Effective mass along ∇z from the ground state's density, in a base-centred monoclinic lattice with space group Cc

In the infinite continuum, H = −∇² + (∇²√ρ)/√ρ has ground state √ρ, where

ρ = 1 − 0.35 C₁ + 0.5 C₂ − 0.35 C₃
C₁ = cos x cos y
C₂ = sin(x − z) sin y
C₃ = sin 2x

The coordinates are the phases of the reciprocal basis vectors, in which ∇² = ∂x² + 0.5∂x∂z + 1.25∂y² + 1.5∂z². For small k along ∇z the lowest band is φ|k|². Bound φ = m/m*, which is also a mean-field condensate's superfluid fraction at this density.

Bounds and percentage ranges are rounded outwards (lower limits down, upper ones up). Percentages come from the printed numbers.

For periodic u, the state √ρ exp(iκ(z + u)) has energy κ²J, where J = ⟨ρ|∇(z + u)|²⟩ is a mean over the cell. The best u is exact to order κ², so φ = min J/1.5. Subdividing the cell proves 0.08 ≤ ρ ≤ 1.92, so φ ≥ 0.08. By Cauchy–Schwarz, any conserved current also gives a lower bound. A uniform one gives φ ≥ 1/⟨1/ρ⟩ ≥ 0.77. At fixed z, ρ averages to 1, so no u(z) improves on φ ≤ 1.

Any u has a residual r = ∇·ρ∇(z + u), and correcting it would lower J by exactly ⟨r (−∇·ρ∇)⁻¹ r⟩. Replacing ρ there by its extremes puts the minimum between J − R/0.08 and J − R/1.92, where R = ⟨r (−∇²)⁻¹ r⟩. These 14 waves are needed, with −∇²f = tf:

wave | t | mean square
f₁ = sin x cos y | 2.25 | 1/4
f₂ = cos(x − z) sin y | 3.25 | 1/4
f₃ = cos 2x | 4 | 1/2
f₄ = cos x cos y | 2.25 | 1/4
f₅ = sin 2x | 4 | 1/2
f₆ = sin(x + z) sin y | 4.25 | 1/4
f₇ = sin 2y cos z | 6.5 | 1/4
f₈ = sin(2x − 2z) | 8 | 1/2
f₉ = sin 2x cos 2y | 9 | 1/4
f₁₀ = cos(2x − z) sin 2y | 9.5 | 1/4
f₁₁ = cos 3x cos y | 10.25 | 1/4
f₁₂ = sin(3x − z) sin y | 10.25 | 1/4
f₁₃ = sin(2x − 2z) cos 2y | 13 | 1/4
f₁₄ = sin 4x | 16 | 1/2

∇z·∇C₁ = −0.25 f₁, ∇z·∇C₂ = −1.25 f₂ and ∇z·∇C₃ = 0.5 f₃. So u = 0 has r = 0.0875 f₁ − 0.625 f₂ − 0.175 f₃ and R = 0.0875²×(1/4)/2.25 + 0.625²×(1/4)/3.25 + 0.175²×(1/2)/4 ≈ 0.03473, giving 0.710 ≤ φ ≤ 0.988, which gains nothing from below. Next vary u in f₁, f₂ and f₃.

−∇·(C₁∇f₁) = (1/2) f₅ + (9/8) f₉
−∇·(C₂∇f₁) = (11/16) f₇ − (17/16) f₁₀
−∇·(C₃∇f₁) = (1/8) f₄ − (17/8) f₁₁
−∇·(C₁∇f₂) = (15/16) f₇ + (21/16) f₁₀
−∇·(C₂∇f₂) = f₈ − (13/8) f₁₃
−∇·(C₃∇f₂) = (7/8) f₆ + (19/8) f₁₂
−∇·(C₁∇f₃) = f₄ + 3 f₁₁
−∇·(C₂∇f₃) = −(5/4) f₆ + (11/4) f₁₂
−∇·(C₃∇f₃) = 4 f₁₄

With coefficients c₁, c₂ and c₃, J = 1.5 − 0.04375 c₁ + 0.3125 c₂ + 0.175 c₃ + 0.5625 c₁² + 0.8125 c₂² + 2 c₃². Near its minimum, u = 0.04 f₁ − 0.19 f₂ − 0.04 f₃ has J ≈ 1.4653 and
r = −0.0025 f₁ − 0.0075 f₂ − 0.015 f₃ − 0.01225 f₄ + 0.007 f₅ − 0.0831875 f₆ − 0.07609375 f₇ + 0.095 f₈ + 0.01575 f₉ − 0.06603125 f₁₀ − 0.07175 f₁₁ − 0.1029375 f₁₂ − 0.154375 f₁₃ − 0.056 f₁₄.
Then R ≈ 0.00231 (its largest parts being 24% from f₈, 20% from f₁₃ and 18% from f₆), so 0.957 ≤ φ ≤ 0.977. The best u has the symmetry of ∇z·∇ρ, and all such waves up to a cutoff give:

symmetrized waves in u | J/1.5 ≤ | φ ≥ | φ ≤ | width/(1 − φ) | time
6 with t ≤ 4 | 0.977 | 0.957 | 0.977 | 79% | 1 ms
15 with t ≤ 7.25 | 0.977 | 0.961 | 0.976 | 59% | 0.9 ms
35 with t ≤ 12.25 | 0.9756 | 0.9687 | 0.9753 | 26% | 1 ms
80 with t ≤ 23 | 0.97489 | 0.97414 | 0.97486 | 2.9% | 2 ms
180 with t ≤ 37.25 | 0.97481 | 0.97465 | 0.97481 | 0.63% | 3 ms
403 with t ≤ 63.5 | 0.974791 | 0.974760 | 0.974789 | 0.12% | 10 ms

So 1.025863 ≤ m*/m ≤ 1.025894. The table's percentages take 1 − φ as 0.025211. Second order in ρ − 1 gives 1 − 0.03473/1.5, which is provably too high, by 8.1% to 8.3% of 1 − φ. Along ∇x, φ lies in [0.9020, 0.9024], so that direction is heavier. Along ∇y, φ lies in [0.9550, 0.9551], so that direction is heavier.

Changing the modulation gives:

ρ | second order | certified φ
1 − 0.175 C₁ + 0.25 C₂ − 0.175 C₃ | 0.9942 | [0.9941, 0.9942]
1 + 0.5 C₂ − 0.35 C₃ | 0.9774 | [0.9758, 0.9759]
1 − 0.35 C₁ − 0.35 C₃ | 0.9969 | [0.9966, 0.9967]
1 − 0.35 C₁ + 0.5 C₂ | 0.9794 | [0.9783, 0.9784]